Lower bounds from spin-reflection positivity for a C₁₂H₁₀ hydrocarbon with one square and one hexagon in the extended Hubbard model

The molecule is C₁₂H₁₀, with the SMILES C=C1C=CC=C(C2=CC=C2)C1=C. Its 12 carbons, numbered in that order, have one π orbital each, and the 13 bonds are 1–2–…–10, 11–12, 2–11, 6–11 and 7–10. The Hamiltonian is H = −t Σ hᵢⱼ + U Σ nᵢ↑nᵢ↓ + V Σ (nᵢ − 1)(nⱼ − 1), where hᵢⱼ = Σσ (c†ᵢσ cⱼσ + h.c.) hops along a bond. Here t = 1, U = 4 and V = 1.5 on the bonds, so energies are in units of t.

E(M) is the lowest energy of this finite lattice model with 12 π electrons and Sᶻ = M, that is, with total spin at least M. We certify these energies and the spin gap.

Bounds are rounded outwards (lower ones down, upper ones up), unless marked ≈. Differences and percentages come from the printed numbers, and errors marked < are rounded up.

Atoms 1, 3, 5, 7, 9 and 11 form one sublattice, against six in the other, and we start from half the difference, M = 0. Exchange particles and holes for the down spins, with a sign on one sublattice. A state becomes a 924×924 matrix W, indexed by the occupations a of six up electrons and b of six down holes. H acts as L(W) = TW + WT + D∘W, where T is the spinless hopping, ∘ multiplies entries, and D(a, b) = ½Σᵢⱼ Vᵢⱼ(aᵢ − bᵢ)(aⱼ − bⱼ) with Vᵢᵢ = 4. Moving one electron from atom 1 to 2 costs D = 4 − 1.5 = 2.5. The matrix V has no eigenvalue below 0.42, so the cross term −a·Vb is minus a Gram matrix.

Replacing a Hermitian W by |W| can't raise that term and changes no other, so some lowest state has W₀ ⪰ 0 (Lieb). If W ≻ 0 and L(W) ⪰ eW, then E(0) tr(W₀W) = tr(W₀L(W)) ≥ e tr(W₀W). This matrix form of Barta's bound needs only 924×924 factorizations for 853,776 amplitudes. The Hückel levels are ±2.383, ±1.986, ±1.299, ±1.230, ±0.418 and 0 (twice). W = 1 has L(W) = 2T, so the lowest six give e ≈ 2×(−7.316) = −14.632. The best determinant found gives −7.86991 and a converged Lanczos vector −8.85170. Errors below are measured from the latter, as shares of the correlation energy between the two, 0.98179.

The matrix exp(−βT) is a projected spin-density-wave state, and multiplying its entries by exp(−gD), a Jastrow factor, keeps it positive. With tr W² = 1 and δ = 10⁻⁷ added to the diagonal, the largest e and the Rayleigh quotient bracket E(0) (a dash is below −100):

β | g = 0 | g = 0.05 | g = 0.1 | g = 0.2 | g = 0.3
0.3 | [−11.0, −6.1] | [−11.3, −5.7] | [−11.6, −5.2] | [−12.1, −4.3] | [−12.6, −3.5]
0.5 | [−11.7, −7.6] | [−10.3, −7.4] | [−10.4, −7.1] | [−11.1, −6.2] | [−11.7, −5.2]
0.7 | [−31, −8.08] | [−13.3, −8.15] | [−9.81, −8.02] | [−10.5, −7.3] | [−11.3, −6.4]
1.5 | [–, −7.4] | [−51, −8.16] | [−23, −8.54] | [−10.5, −8.63] | [−11.1, −8.12]
3 | [–, −6.8] | [−67, −7.7] | [−33, −8.30] | [−16.0, −8.66] | [−13.5, −8.37]
10 | [–, −6.5] | [−84, −7.5] | [−61, −8.09] | [−55, −8.52] | [−53, −8.31]

The best lower bound here, at β = 0.7 and g = 0.1, errs by 98%, and the best upper bound, at β = 3 and g = 0.2, by 20%. The latter state's own lower bound is worse than that of W = 1. Lanczos vectors grown from W = 1 needn't be positive, so δ is tuned for their lower bounds.

steps | least eigenvalue of W | δ | E(0) ≥ | error | E(0) ≤ | error
4 | −0.02 | 0.03 | −10.85 | 204% | −7.390 | 149%
8 | −0.009 | 0.1 | −10.22 | 139% | −8.649 | 21%
12 | −0.002 | 0.03 | −11.11 | 230% | −8.808 | 4.5%
16 | −0.001 | 0.01 | −10.53 | 171% | −8.8432 | 0.87%
24 | −5×10⁻⁵ | 0.001 | −9.18 | 33% | −8.85155 | 0.015%
32 | −6×10⁻⁶ | 10⁻⁴ | −8.918 | 6.8% | −8.85170 | <0.002%

After 100 Lanczos steps, W's eigenvalues begin 0.574, 0.574, 0.235, 0.235 and 0.150. With δ = 10⁻⁹ it proves −8.85171 ≤ E(0) ≤ −8.85170, in 12 s. Other sectors go the same way.

M | size of W | free electrons | E(M) ≥ | E(M) ≤ | E(M) − E(M − 1)
0 | 924 | −14.632 | −8.8518 | −8.8517 | –
1 | 792 | −14.632 | −8.6772 | −8.6771 | [0.1745, 0.1747]
2 | 495 | −13.796 | −8.1725 | −8.1724 | [0.5046, 0.5048]
3 | 220 | −11.336 | −6.7236 | −6.7235 | [1.4488, 1.4490]
4 | 66 | −8.738 | −4.9789 | −4.9788 | [1.7446, 1.7448]
5 | 12 | −4.766 | −2.6449 | −2.6448 | [2.3339, 2.3341]
6 | 1 | 0.000 | 0.0000 | 0.0000 | [2.6448, 2.6449]

So the ground state is a singlet, and the lowest state of higher spin is 0.1745 to 0.1747 above it, against 0.000 for free electrons.